The order of the levels of a power-law potential

In the continuum in three dimensions, H = −∇² + V(r) (ħ = 1, mass ½), with V(r) = r^(5/4). A level's label starts with its number of radial nodes plus one. In what order do the lowest levels come, and how short a proof does each step have?

Bounds are rounded outwards (lower ones down, upper ones up), and each staircase's heights away from the curve that it bounds, sometimes with an extra margin. Gaps between levels come from the printed numbers.

At a fixed energy ε, the reduced radial function obeys w″ = Qw, with Q = ℓ(ℓ + 1)/r² + (V − ε). By Sturm's theorem its zeros count the sector's levels below ε, and raising Q can only remove zeros. So a staircase above Q can prove that one level is below ε, and a staircase below Q that the next is above. The table lists consecutive levels from a validated integration, with the running number of states, not counting spin. It then gives the uncertified kinetic energy, the gap to the next level, between the middles of their intervals and relative to the lower one's kinetic energy, a separating ε, and the fewest steps found for the two staircases, with at most 60 each and round radii.

level | E between | states | ⟨T⟩ | gap | ε | steps
1s | 2.5354 and 2.5355 | 1 | 0.975 | 132% | 3.2 | 5 + 2
1p | 3.825 and 3.826 | 4 | 1.47 | 69% | 4.3 | 9 + 6
2s | 4.845 and 4.846 | 5 | 1.86 | 8.1% | 4.92 | 48 + 34
1d | 4.996 and 4.997 | 10 | 1.92 | 48% | 5.5 | 8 + 9
2p | 5.926 and 5.927 | 13 | 2.28 | 7.2% | 6.04 | 50 + 48
1f | 6.090 and 6.091 | 20 | 2.34 | 33% | 6.5 | 9 + 11
3s | 6.856 and 6.857 | 21 | 2.64 | 4.0% | – | none found
2d | 6.961 and 6.962 | 26 | 2.68 | 6.2% | 7.08 | 46 + 47
1g | 7.127 and 7.128 | 35 | 2.74 | – | – | –

Three of these pairs of staircases are written out below. On a step of height ±k², let a be k times its length. Then y = w′/w becomes k(y + k tanh a)/(k + y tanh a) for +k², and k(y − k tan a)/(k + y tan a) for −k². w starts at zero, and the last step adds a zero if it's entered with y < −k. A wall is an infinitely high step, which starts w at zero or ends the count. Each row gives the radius where a step ends, its height (proved in interval arithmetic), a, the new y and the zeros so far. The proof itself uses unrounded a and y.

For 1p < 4.3, Q = 2/r² − 4.3 + r^(5/4), and a staircase above Q must give at least one zero:
r | height | a | y | zeros
0.39 | wall | – | ∞ | 0
0.73 | 9.16 | 1.029 | 3.913 | 0
1.05 | 0.13 | 0.1154 | 1.760 | 0
2 | −1.42 | 1.132 | −0.1879 | 0
2.4 | −0.96 | 0.3919 | −0.6439 | 0
2.8 | −0.42 | 0.2592 | −1.108 | 0
3.4 | 0.5 | 0.4243 | −2.212 | 0
5 | 3.26 | 2.889 | 1.919 | 1
∞ | wall | – | – | 1

For 2s > 4.3, Q = r^(5/4) − 4.3, and a staircase below Q must give at most one zero:
r | height | a | y | zeros
0.7 | −4.31 | 1.453 | 0.2452 | 0
2 | −3.66 | 2.487 | 1.900 | 1
2.55 | −1.93 | 0.7641 | 0.2462 | 1
3.1 | −1.08 | 0.5716 | −0.3664 | 1
3.8 | −0.19 | 0.3051 | −0.6850 | 1
∞ | 1 | – | k ≈ 1.000 | 1

For 1d < 5.5, Q = 6/r² − 5.5 + r^(5/4), and a staircase above Q must give at least one zero:
r | height | a | y | zeros
0.75 | wall | – | ∞ | 0
1.2 | 5.87 | 1.090 | 3.040 | 0
1.6 | −0.07 | 0.1058 | 1.356 | 0
2.55 | −1.35 | 1.104 | −0.2860 | 0
3.1 | −0.76 | 0.4795 | −0.8913 | 0
3.8 | 0.23 | 0.3357 | −1.847 | 0
5.4 | 2.94 | 2.743 | 2.145 | 1
∞ | wall | – | – | 1

For 2p > 5.5, Q = 2/r² − 5.5 + r^(5/4), and a staircase below Q must give at most one zero:
r | height | a | y | zeros
0.47 | 3.94 | 0.9329 | 2.712 | 0
0.78 | −1.48 | 0.3771 | 1.184 | 0
2.5 | −2.96 | 2.959 | 1.720 | 1
2.9 | −2.04 | 0.5713 | 0.4520 | 1
3.2 | −1.48 | 0.3650 | −0.01124 | 1
3.5 | −1.03 | 0.3045 | −0.3313 | 1
3.9 | −0.55 | 0.2966 | −0.6462 | 1
4.5 | 0.11 | 0.1990 | −0.9414 | 1
∞ | 1.15 | – | k ≈ 1.072 | 1

For 1f < 6.5, Q = 12/r² − 6.5 + r^(5/4), and a staircase above Q must give at least one zero:
r | height | a | y | zeros
1.1 | wall | – | ∞ | 0
1.65 | 4.55 | 1.173 | 2.585 | 0
2.1 | −0.22 | 0.2111 | 1.139 | 0
2.95 | −1.25 | 0.9503 | −0.1754 | 0
3.4 | −0.84 | 0.4124 | −0.6290 | 0
3.8 | −0.36 | 0.2400 | −1.044 | 0
4.4 | 0.5 | 0.4243 | −1.859 | 0
5.9 | 3.05 | 2.620 | 2.458 | 1
∞ | wall | – | – | 1

For 3s > 6.5, Q = r^(5/4) − 6.5, and a staircase below Q must give at most two zeros:
r | height | a | y | zeros
0.54 | −6.51 | 1.378 | 0.4986 | 0
1.55 | −6.04 | 2.482 | 2.852 | 1
1.95 | −4.78 | 0.8745 | 0.09243 | 1
3 | −4.2 | 2.152 | 3.450 | 2
3.4 | −2.56 | 0.6400 | 0.8670 | 2
3.7 | −1.89 | 0.4124 | 0.2081 | 2
4 | −1.37 | 0.3511 | −0.2072 | 2
4.3 | −0.85 | 0.2766 | −0.5009 | 2
4.7 | −0.31 | 0.2227 | −0.7874 | 2
5.4 | 0.42 | 0.4537 | −1.058 | 2
∞ | 1.73 | – | k ≈ 1.315 | 2